A particle in a wavy disc with the harmonics 1 and 2

A hard wall follows (0.8ρ cos t, ρ sin t), with ρ = 1 + 0.2 cos t − 0.1 cos 2t. Bound the lowest eigenvalue λ of the continuum −∇² inside.

Bounds, including those on the sums u and v, are rounded outwards (lower ones down, upper ones up). Percentages come from the printed bounds.

The area is 0.82π, so Faber–Krahn gives λ ≥ 7.052. In polar coordinates, these two sums solve −∇²ψ = k²ψ exactly, for k = 2.74 and 2.81:

u = J₀(2.74r) + 0.54 J₁(2.74r) cos θ − 0.6 J₂(2.74r) cos 2θ − 0.03 J₃(2.74r) cos 3θ
v = J₀(2.81r) + 0.59 J₁(2.81r) cos θ − 0.58 J₂(2.81r) cos 2θ − 0.06 J₃(2.81r) cos 3θ

Along the part of the wall that symmetry doesn't repeat, with each term rounded to four decimals and left out if that gives zero:

t | r, θ | u on the wall | v on the wall
0° | 0.880, 0.0° | −0.0033 + 0.2796 − 0.2597 − 0.0060 = 0.0106 | −0.0348 + 0.2972 − 0.2565 − 0.0127 = −0.0068
15° | 0.902, 18.5° | −0.0338 + 0.2581 − 0.2116 − 0.0036 = 0.0091 | −0.0652 + 0.2733 − 0.2087 − 0.0076 = −0.0082
30° | 0.960, 35.8° | −0.1106 + 0.2025 − 0.0874 + 0.0022 = 0.0067 | −0.1410 + 0.2118 − 0.0858 + 0.0046 = −0.0104
45° | 1.034, 51.3° | −0.1980 + 0.1346 + 0.0632 + 0.0075 = 0.0073 | −0.2260 + 0.1378 + 0.0615 + 0.0157 = −0.0110
60° | 1.097, 65.2° | −0.2620 + 0.0763 + 0.1891 + 0.0090 = 0.0124 | −0.2868 + 0.0761 + 0.1829 + 0.0187 = −0.0091
75° | 1.125, 77.9° | −0.2864 + 0.0349 + 0.2662 + 0.0057 = 0.0204 | −0.3094 + 0.0343 + 0.2566 + 0.0120 = −0.0065
90° | 1.100, 90.0° | −0.2648 + 0.2918 = 0.0270 | −0.2893 + 0.2821 = −0.0072
105° | 1.022, 102.1° | −0.1855 − 0.0463 + 0.2615 − 0.0048 = 0.0249 | −0.2139 − 0.0476 + 0.2550 − 0.0102 = −0.0167
120° | 0.906, 114.8° | −0.0399 − 0.1135 + 0.1726 − 0.0062 = 0.0130 | −0.0712 − 0.1200 + 0.1701 − 0.0130 = −0.0341
135° | 0.777, 128.7° | 0.1494 − 0.1906 + 0.0502 − 0.0041 = 0.0049 | 0.1189 − 0.2057 + 0.0499 − 0.0086 = −0.0455
150° | 0.664, 144.2° | 0.3292 − 0.2547 − 0.0587 − 0.0009 = 0.0149 | 0.3022 − 0.2783 − 0.0588 − 0.0019 = −0.0368
165° | 0.587, 161.5° | 0.4507 − 0.2922 − 0.1241 + 0.0012 = 0.0356 | 0.4272 − 0.3213 − 0.1246 + 0.0027 = −0.0160
180° | 0.560, 180.0° | 0.4926 − 0.3038 − 0.1444 + 0.0019 = 0.0463 | 0.4704 − 0.3346 − 0.1452 + 0.0042 = −0.0052

A fine grid with a bound on the second derivative proves u ≥ 0.0049 and v ≤ −0.0052 on the whole wall. As v(0) = 1, a nodal domain of v lies inside, so λ ≤ 2.81² = 7.8961. If u were negative somewhere inside, that nodal domain would have the level 2.74², and so by Faber–Krahn an area of at least 0.7703π. For r ≤ 0.25, |Jₘ(x)| ≤ (x/2)ᵐ/m! gives u ≥ J₀(0.685) − 0.221 > 0. The remaining area 0.7575π is too small. So u is positive, and by Barta λ ≥ 2.74² = 7.5076. Linear programs for the coefficients, which must leave a margin for the gaps in the grid, give:

highest order | lower | upper | gap/upper | time
0 | 4.57 | none found | – | 0.1 s
1 | 4.7 | 10.7 | 56% | 0.3 s
2 | 7.55 | 7.87 | 4.1% | 0.2 s
4 | 7.61 | 7.78 | 2.2% | 0.4 s
7 | 7.674 | 7.715 | 0.53% | 0.5 s
11 | 7.6898 | 7.6983 | 0.11% | 0.8 s
17 | 7.6926 | 7.6956 | 0.039% | 1.5 s

The best lower bound, 7.6926, beats Faber–Krahn by 9.1%.